CH₃ torsion in 1-chloro-1,1-difluoroethane: the A–E splitting

The CH₃ group of 1-chloro-1,1-difluoroethane (SMILES CC(F)(F)Cl) turns about its C–C bond. In cm⁻¹, on 2π-periodic functions,

H = −5.31 d²/dφ² + V, V = 1356(1 − cos 3φ)/2 + 5(1 − cos 6φ)/2.

V was fitted to MP2/def2-TZVP energies along a relaxed scan, and F = 5.31 comes from the reduced moment of inertia; the rounded numbers define H.

H mixes the waves exp(imφ) only within a class of m modulo 3. Let E_A and E_E be the lowest levels for m ≡ 0 and m ≡ 1, and bound δ = E_E − E_A. All claims are about this model, not about experiment.

Bounds, including derived ones, are rounded outwards (lower ones down, upper ones up). Widths, ratios and the difference of two Ritz values come from the printed numbers.

With c = cos 3φ, V = 683 − 678c − 5c² ≥ 0. The positive function exp(bc) has local energy Hψ/ψ = V + 47.79(bc − b²(1 − c²)). At b = 2.55 that is 372.2455 − 556.1355c + 305.7545c², least at c = 0.909, so by Barta's inequality both levels are at least 119.35.

In plane waves the diagonal is 5.31m² + 680.5, and m is coupled to m ± 3 by −339 and to m ± 6 by −1.25. For E_E keep the 7 waves m = −8, −5, −2, 1, 4, 7, 10, whose diagonal entries are 1020.34, 813.25, 701.74, 685.81, 765.46, 940.69, 1211.5. The lowest eigenvector of this block is about (0.128, 0.334, 0.547, 0.590, 0.423, 0.204, 0.064), and gives E_E ≤ 127.38.

Since V ≥ 0 and E_E ≤ 127.4, on the omitted waves H − E_E is at least the diagonal matrix 5.31m² − 127.4, which is 515.11 at m = −11, 769.99 at m = 13, 913.36 at m = −14 and 1231.96 at m = 16, and larger beyond. Eliminating them (a Schur complement) therefore takes at most Σₘ H_am H_mb/(5.31m² − 127.4) from the block, as a matrix in a and b. The corners lose 339²/515.11 + 1.25²/913.36 = 223.10 at m = −8 and 339²/769.99 + 1.25²/1231.96 = 149.25 at m = 10; the off-diagonal entries beside them lose 0.823 and 0.550, and the diagonal loses 0.00303 at m = −5 and 0.00203 at m = 7. With 121.42 subtracted from its diagonal, the lowered block has the positive pivots 675.8, 521.0, 358.9, 242.6, 167.1, 124.4, 0.080. So E_E ≥ 121.42.

Keeping more waves of least |m| in each class gives (fewer than 3 do not bound δ, and are left out):

waves | E_A | E_E | δ | width/final δ | time
3 | ≤ 223.8 | ≤ 228.2 | no bound | – | 3 ms
5 | [66, 142] | [−14, 144] | [−156, 78] | 1.6×10⁸ | 20 ms
7 | [122.88, 126.82] | [121.42, 127.38] | [−5.4, 4.5] | 6800000 | 30 ms
9 | [124.96, 125.14] | [124.91, 125.20] | [−0.23, 0.24] | 320000 | 40 ms
11 | [125.0298, 125.0346] | [125.0283, 125.0373] | [−0.007, 0.008] | 10000 | 60 ms
13 | [125.031194, 125.031279] | [125.03117, 125.03135] | [−0.00011, 0.00016] | 190 | 90 ms
15 | [125.03121387, 125.03121482] | [125.0312150, 125.0312174] | [0.1×10⁻⁶, 3.6×10⁻⁶] | 2.4 | 100 ms
17 | [125.0312140441, 125.0312140513] | [125.031215491, 125.031215512] | [1.439×10⁻⁶, 1.468×10⁻⁶] | 0.020 | 200 ms
19 | [125.031214045179, 125.031214045217] | [125.03121549478, 125.03121549490] | [1.44956×10⁻⁶, 1.44973×10⁻⁶] | 0.00012 | 200 ms
21 | [125.031214045183, 125.031214045185] | [125.031215494797, 125.031215494799] | [1.449612×10⁻⁶, 1.449616×10⁻⁶] | 2.8×10⁻⁶ | 200 ms

With 3 waves the omitted floor, 191.16 at |m| = 6, is not above the rounded upper bound 223.8, so E_A has no Schur bound. Barta's bound misses E_A by 5.7, or 3900000 times δ, and the Schur bound overtakes it with 7 waves. The two levels' brackets separate with 15 waves. The difference of two Ritz values is no bound: with 13 waves it is 7.1×10⁻⁵. For 1-chloro-1,1-difluoroethane the splitting is 43.458 to 43.459 kHz, 2.73×10⁻⁷ of the free rotor's value 5.31 cm⁻¹.

Changing one thing at a time:

change | waves | E_A | δ | lower end/1.449612×10⁻⁶
CD₃ (F = 2.72) | 27 | [90.145, 90.146] | [2.568×10⁻¹⁰, 2.569×10⁻¹⁰] | 0.000177
CT₃ (F = 1.85) | 31 | [74.581, 74.582] | [4.126×10⁻¹³, 4.127×10⁻¹³] | 2.85×10⁻⁷
cos 6φ term dropped | 19 | [124.21, 124.22] | [1.50279×10⁻⁶, 1.50291×10⁻⁶] | 1.04
coefficient 1356 lowered to 1200 | 19 | [117.52, 117.53] | [4.657×10⁻⁶, 4.658×10⁻⁶] | 3.21
coefficient 1356 raised to 1600 | 21 | [135.96, 135.97] | [2.626×10⁻⁷, 2.627×10⁻⁷] | 0.181

Without the term in cos 6φ H is Mathieu's operator with q = 1356/47.79 ≈ 28.3741. The deep-well formula 286.74·√(2/π)·q^(3/4)·exp(−4√q) gives 1.569×10⁻⁶, which is 1.04 times the certified 1.50279×10⁻⁶.

Gaps and ratios use the printed bounds unless stated. Intermediate decimals and uncertified values are each rounded from full precision. The final splitting is the row with 21 waves.